An electron in a disc with a magnetic field: Temple and Lehmann bounds

In effective atomic units, H = ½(−i∇ + A)² acts in the 2D continuum region r < 5, with ψ = 0 at r = 5. The vector potential A_φ = 0.125r describes a uniform field B = 0.25. States go as e^(imφ). Enclose E, the lowest level with m = −1. Levels are counted within that sector.

Bounds, including intermediate ones, are rounded outwards (lower ones down, upper ones up). Gaps and percentages come from the printed numbers.

If E < ρ ≤ E₂, the second level, then (H − E)(H − ρ) ≥ 0. That gives Temple's E ≥ ⟨H⟩ − variance/(ρ − ⟨H⟩) whenever ⟨H⟩ < ρ. Here ½(m/r + A_φ)² = 0.5/r² − 0.125 + 0.0078125r². Since −0.125 + 0.0078125r² ≥ −0.125, and the second level without it is at least 0.9843, E₂ ≥ 0.8593. Rounding down, take ρ = 0.85.

Put r = 5x and write the radial function as r f(x). On 0 < x < 1,
  Hf = [−64x f″ − 192f′ − (400x − 625x³)f]/(3200x).
The measure is x³ dx, and f needs f(1) = 0. The first three basis functions are
  f₁ = 1 − x²,  Hf₁ = 7/200 + (41/128)x² − (25/128)x⁴
  f₂ = x² − x⁴,  Hf₂ = −4/25 + (71/200)x² + (41/128)x⁴ − (25/128)x⁶
  f₃ = x⁴ − x⁶,  Hf₃ = −(12/25)x² + (167/200)x⁴ + (41/128)x⁶ − (25/128)x⁸
i, j | ⟨fᵢ, fⱼ⟩ | ⟨fᵢ, Hfⱼ⟩ | ⟨Hfᵢ, Hfⱼ⟩
1, 1 | 1/24 | 437/38400 | 477263/81920000
1, 2 | 1/60 | 159/25600 | 2834837/430080000
2, 2 | 1/120 | 3509/672000 | ≈0.00984039278
1, 3 | 1/120 | 871/224000 | ≈0.00671330944
2, 3 | 1/210 | 7143/1792000 | ≈0.0111496524
3, 3 | 1/336 | 27773/8064000 | ≈0.0137015323

Alone, f₁ has ⟨H⟩ = 437/1600 ≈ 0.273 and variance 0.06523. Subtracting 0.06523/0.577 ≈ 0.113 gives E ≥ 0.160.
The 2×2 secular equation ε² − 1.51741ε + 0.300220 ≈ 0 has roots 0.23391 and 1.2836 (rounded up), so E ≤ 0.23391. Lehmann's vector, which maximizes the Temple bound, is near
  f = 7f₁ − 4f₂ = 7 − 11x² + 4x⁴,
  Hf = 177/200 + (2631/3200)x² − (339/128)x⁴ + (25/32)x⁶,
with ⟨H⟩ ≈ 0.23627 and variance 0.003613. Subtracting 0.003613/0.6137 ≈ 0.00589 gives E ≥ 0.23038.
The 3×3 secular equation ε³ − 4.68542ε² + 4.36841ε − 0.773712 ≈ 0 has roots 0.23198, 0.95277 and 3.5007 (rounded up), so E ≤ 0.23198. Lehmann's vector is near
  f = 11f₁ − 10f₂ + 3f₃ = 11 − 21x² + 13x⁴ − 3x⁶,
  Hf = 397/200 − (4693/3200)x² − (9109/3200)x⁴ + (373/128)x⁶ − (75/128)x⁸,
with ⟨H⟩ ≈ 0.2325510538 and variance 4.458314e-4. Subtracting 4.458314e-4/0.6174489 ≈ 0.0007220539 gives E ≥ 0.231828.

More polynomials close the gap, which is given relative to Δ = E₂ − E ≈ 0.693:
functions | Ritz upper | Temple with Ritz's vector | Lehmann lower | gap/Δ | seconds
1 | 0.28 | 0.16 | 0.16 | 0.17 | 0.001
2 | 0.2340 | 0.2189 | 0.2307 | 0.0048 | 0.002
3 | 0.23198 | 0.23119 | 0.23184 | 2.0e-4 | 0.003
4 | 0.2319324 | 0.2319144 | 0.2319280 | 6.3e-6 | 0.004
6 | 0.23193185085 | 0.23193184917 | 0.23193185046 | 5.6e-10 | 0.008

The lower bound that each floor gives, with three functions (the last is min Hψ/ψ for a polynomial with one node):
floor | ρ | Lehmann
potential's minimum | 0.8593 | 0.231855
local energy | 0.924 | 0.231927
At ρ = 0.85, raising the lower bound from 0.23184 to 0.23193185046 closes 66% of the 3-function gap.

The sector's lowest level of H + gr² is concave in g, with slope ⟨r²⟩. Local-energy bounds put it above 0.239775 at g = 0.001, above 0.224030 at g = −0.001 and below 0.231932 at g = 0. The two chords give 7.843 ≤ ⟨r²⟩ ≤ 7.902.